Testing seven moments of two qubits

X, Y, Z are Pauli matrices. Does any state have these means?
  (a) ⟨X₁⟩ = 0, ⟨X₂⟩ = 0.8, ⟨Z₁⟩ = −0.8, ⟨Z₂⟩ = −0.2, ⟨X₁X₂⟩ = −0.1, ⟨X₁Z₂⟩ = 0.6, ⟨Z₁X₂⟩ = −1
  (b) ⟨X₁⟩ = −0.8, ⟨X₂⟩ = −1, ⟨Z₁⟩ = −0.6, ⟨Z₂⟩ = 0, ⟨X₁X₂⟩ = 0.8, ⟨X₁Z₂⟩ = 0, ⟨Z₁X₂⟩ = 0.6
  (c) ⟨X₁⟩ = −0.8, ⟨X₂⟩ = 0.9, ⟨Z₁⟩ = −0.6, ⟨Z₂⟩ = 0.1, ⟨X₁X₂⟩ = −0.8, ⟨X₁Z₂⟩ = 0, ⟨Z₁X₂⟩ = −0.6
  (d) ⟨X₁⟩ = −0.6, ⟨X₂⟩ = 0, ⟨Z₁⟩ = −0.1, ⟨Z₂⟩ = 0.6, ⟨X₁X₂⟩ = 0, ⟨X₁Z₂⟩ = −1, ⟨Z₁X₂⟩ = 0.9

(a) For A = x₁·Z₁X₂ + x₂·Z₂ + x₃·Z₁Z₂ + x₄·iZ₁Y₂ + x₅·Y₁Y₂ with real x, every state has ⟨A†A⟩ = xᵀMx ≥ 0. Here Mᵢⱼ is the real part of ⟨Oᵢ†Oⱼ⟩, for the operators O in A:
  M₁₁ = 1; M₁₂ = 0; M₁₃ = 0; M₁₄ = −⟨Z₂⟩; M₁₅ = ⟨X₁Z₂⟩
  M₂₂ = 1; M₂₃ = ⟨Z₁⟩; M₂₄ = ⟨Z₁X₂⟩; M₂₅ = 0
  M₃₃ = 1; M₃₄ = ⟨X₂⟩; M₃₅ = −⟨X₁X₂⟩
  M₄₄ = 1; M₄₅ = −⟨X₁⟩
  M₅₅ = 1
With the given numbers, M = [[1, 0, 0, 0.2, 0.6], [0, 1, −0.8, −1, 0], [0, −0.8, 1, 0.8, 0.1], [0.2, −1, 0.8, 1, 0], [0.6, 0, 0.1, 0, 1]]. No principal 2 × 2 minor is negative. Completing squares,
  10xᵀMx = (2/5)(5x₁ + x₄ + 3x₅)² + (2/5)(5x₂ − 4x₃ − 5x₄)² + (1/90)(18x₃ + 5x₅)² + (1/49590)(−108x₄ + 551x₅)² − (350/551)x₄².

The squared forms are independent, so a negative coefficient makes xᵀMx negative for some x, and no state has these means. For example, A = Z₁X₂ − 3Z₂ − 3iZ₁Y₂ − Y₁Y₂ demands 20 + 6⟨Z₂⟩ − 2⟨X₁Z₂⟩ + 18⟨Z₁X₂⟩ − 6⟨X₁⟩ ≥ 0, but 20 + 6·(−0.2) − 2·0.6 + 18·(−1) = −0.4.

(b) With the given numbers, M = [[1, 0, 0, 0, 0], [0, 1, −0.6, 0.6, 0], [0, −0.6, 1, −1, −0.8], [0, 0.6, −1, 1, 0.8], [0, 0, −0.8, 0.8, 1]]. Completing squares,
  5xᵀMx = 5x₁² + (1/5)(5x₂ − 3x₃ + 3x₄)² + (1/5)(4x₃ − 4x₄ − 5x₅)².

No square has a negative coefficient, which proves nothing by itself. But the means are those of |↑↑⟩ − |↑↓⟩ − 2|↓↑⟩ + 2|↓↓⟩ (with Z = 1 on ↑), of squared norm 10.

(c) With the given numbers, M = [[1, 0, 0, −0.1, 0], [0, 1, −0.6, −0.6, 0], [0, −0.6, 1, 0.9, 0.8], [−0.1, −0.6, 0.9, 1, 0.8], [0, 0, 0.8, 0.8, 1]]. Completing squares,
  10xᵀMx = (1/10)(10x₁ − x₄)² + (2/5)(5x₂ − 3x₃ − 3x₄)² + (2/5)(4x₃ + 4x₄ + 5x₅)² − (1/10)(10x₃ + x₄)² + 10x₃².

No state has these means: A = 2Z₂ + 2Z₁Z₂ + 2iZ₁Y₂ − 3Y₁Y₂ demands 21 + 8⟨Z₁⟩ + 8⟨Z₁X₂⟩ + 8⟨X₂⟩ + 12⟨X₁X₂⟩ + 12⟨X₁⟩ ≥ 0, but 21 + 8·(−0.6) + 8·(−0.6) + 8·0.9 + 12·(−0.8) + 12·(−0.8) = −0.6.

(d) With the given numbers, M = [[1, 0, 0, −0.6, −1], [0, 1, −0.1, 0.9, 0], [0, −0.1, 1, 0, 0], [−0.6, 0.9, 0, 1, 0.6], [−1, 0, 0, 0.6, 1]]. Completing squares,
  10xᵀMx = (1/10)(−x₂ + 10x₃)² + (9/110)(11x₂ + 10x₄)² + (2/5)(5x₁ − 3x₄ − 5x₅)² − (98/55)x₄².

No state has these means: A = Z₁X₂ − 2Z₂ + 3iZ₁Y₂ − Y₁Y₂ demands 15 − 6⟨Z₂⟩ − 2⟨X₁Z₂⟩ − 12⟨Z₁X₂⟩ + 6⟨X₁⟩ ≥ 0, but 15 − 6·0.6 − 2·(−1) − 12·0.9 + 6·(−0.6) = −1.